Three electrons on a ring with a well

Three electrons (ħ = m = 1) move in the continuum on a ring of circumference 10, with −5 ≤ x ≤ 5, in the potential v(x) = −0.5χ[−0.5, 0.5], where χ is 1 on its interval and 0 elsewhere. They have the softened Coulomb repulsion w(r) = 2/√(r² + 1) along the chord r = (10/π)|sin(πΔx/10)|. E is the lowest doublet without flux. What does a flux Φ of half a quantum do?

Bounds, including those on w and one-electron levels, are rounded outwards (lower ones down, upper ones up). Tabulated gaps come from the printed numbers.

The lowest one-electron levels are:
Φ | orbital | free wavenumber | energy to first order in v | certified at least
0 | 1 | 0 | 0 − 0.050 | −0.100
0 | 2, 3 | ±(1/5)π | 0.197 − 0.050 ± 0.047 | 0.117, 0.193
0 | 4, 5 | ±(2/5)π | 0.790 − 0.050 ± 0.038 | 0.712, 0.776
½ | 1, 2 | ±(1/10)π | 0.049 − 0.050 ± 0.049 | −0.090, 0.048
½ | 3, 4 | ±(3/10)π | 0.444 − 0.050 ± 0.043 | 0.364, 0.436
Dropping w gives E ≥ −2 × 0.100 + 0.117 = −0.083, and w ≥ w(10/π) ≥ 0.599 for each of three pairs raises that to 1.714.

A preliminary trial state gives E ≤ 2.48. Bazley's inequality w ≥ P[P(w + c)⁻¹P]⁻¹P − c holds for any projection P and shift c > 0. If P keeps the orbital products with energy under the cutoff 2.48 + 3c, all others stay at or above 2.48, and a finite matrix gives the bound. Projected singly, the pairs in the orbitals (1,1,2), even or odd under exchange, would trade means for harmonic means:
pair | number | ⟨w⟩ | 1/⟨1/(w + 0.7)⟩ − 0.7
(1,1) even | 1 | 1.224 | 1.111
(1,2) odd | 1.5 | 0.877 − 0.171 ≈ 0.706 | 0.691
(1,2) even | 0.5 | 0.877 + 0.171 ≈ 1.048 | 0.934
First order is about −0.083 + 1.224 + 1.5 × 0.706 + 0.5 × 1.048 ≈ 2.724. The cutoff 4.58 keeps 154 doublets and gives 2.476. The best trial state's main configurations in the first eight orbitals have these uncertified weights.
orbitals | energy | in that matrix's lowest state | in the best trial state
(1,1,2) | −2 × 0.100 + 0.117 = −0.083 | 0.6280 | 0.6273
(1,2,2) | −0.100 + 2 × 0.117 = 0.134 | 0.1531 | 0.1533
(2,3,3) | 0.117 + 2 × 0.193 = 0.503 | 0.0664 | 0.0664
(1,3,3) | −0.100 + 2 × 0.193 = 0.286 | 0.0523 | 0.0523
(1,2,4) | −0.100 + 0.117 + 0.712 = 0.729 | 0.0430 | 0.0431
(1,3,5) | −0.100 + 0.193 + 0.776 = 0.869 | 0.0356 | 0.0357
(1,1,4) | −2 × 0.100 + 0.712 = 0.512 | 0.0066 | 0.0066
all others | – | 0.0150 | 0.0153

Rayleigh–Ritz gives upper bounds, and gaps are relative to w's effect, 2.56.
c | cutoff | states | lower | upper | gap | time
0.7 | 4.58 | 154 | 2.47670 | 2.47705 | 0.014% | 0.12 s
2 | 8.48 | 403 | 2.476902 | 2.476933 | 0.0012% | 0.26 s
5 | 17.48 | 1186 | 2.4769167 | 2.4769267 | 0.00039% | 1.9 s
At the fixed cutoff 8.48, c = 0.1 gives 2.476872, c = 1 gives 2.476893, c = 2 gives 2.476902 and c = 2.2 gives only the omitted states' 8.48 − 3 × 2.2 = 1.88. Altogether 2.4769167 ≤ E ≤ 2.4769267. Even without w, the enclosures of the orbital energies would leave a gap of 1.3×10⁻⁵.

The same method encloses the other states.
state | bound without w | main orbitals and weight | lower | upper | minus E
lowest quartet at Φ = 0 | 0.210 | (1,2,3), 97% | 2.5035569 | 2.5035664 | [0.0266302, 0.0266497]
lowest doublet at Φ = ½ | −0.132 | (1,1,2), 67% | 2.4356696 | 2.4356794 | [−0.0412571, −0.0412373]
lowest quartet at Φ = ½ | 0.322 | (1,2,3), 98% | 2.6018621 | 2.6018721 | [0.1249354, 0.1249554]
The flux lowers the ground state by between 0.0412373 and 0.0412571. The ground state is a doublet at both fluxes.

Other repulsions give:
w | ground state at Φ = 0 | at Φ = ½ | shift
0.2/√(r² + 1) | doublet [0.19686, 0.19688] | doublet [0.15171, 0.15173] | [−0.04517, −0.04513]
0.5/√(r² + 1) | doublet [0.60310, 0.60313] | doublet [0.56061, 0.56065] | [−0.04252, −0.04245]
1/√(r² + 1) | doublet [1.25401, 1.25405] | doublet [1.21249, 1.21252] | [−0.04156, −0.04149]
3/√(r² + 1) | quartet [3.62682, 3.62684] | doublet [3.59728, 3.59731] | [−0.02956, −0.02951]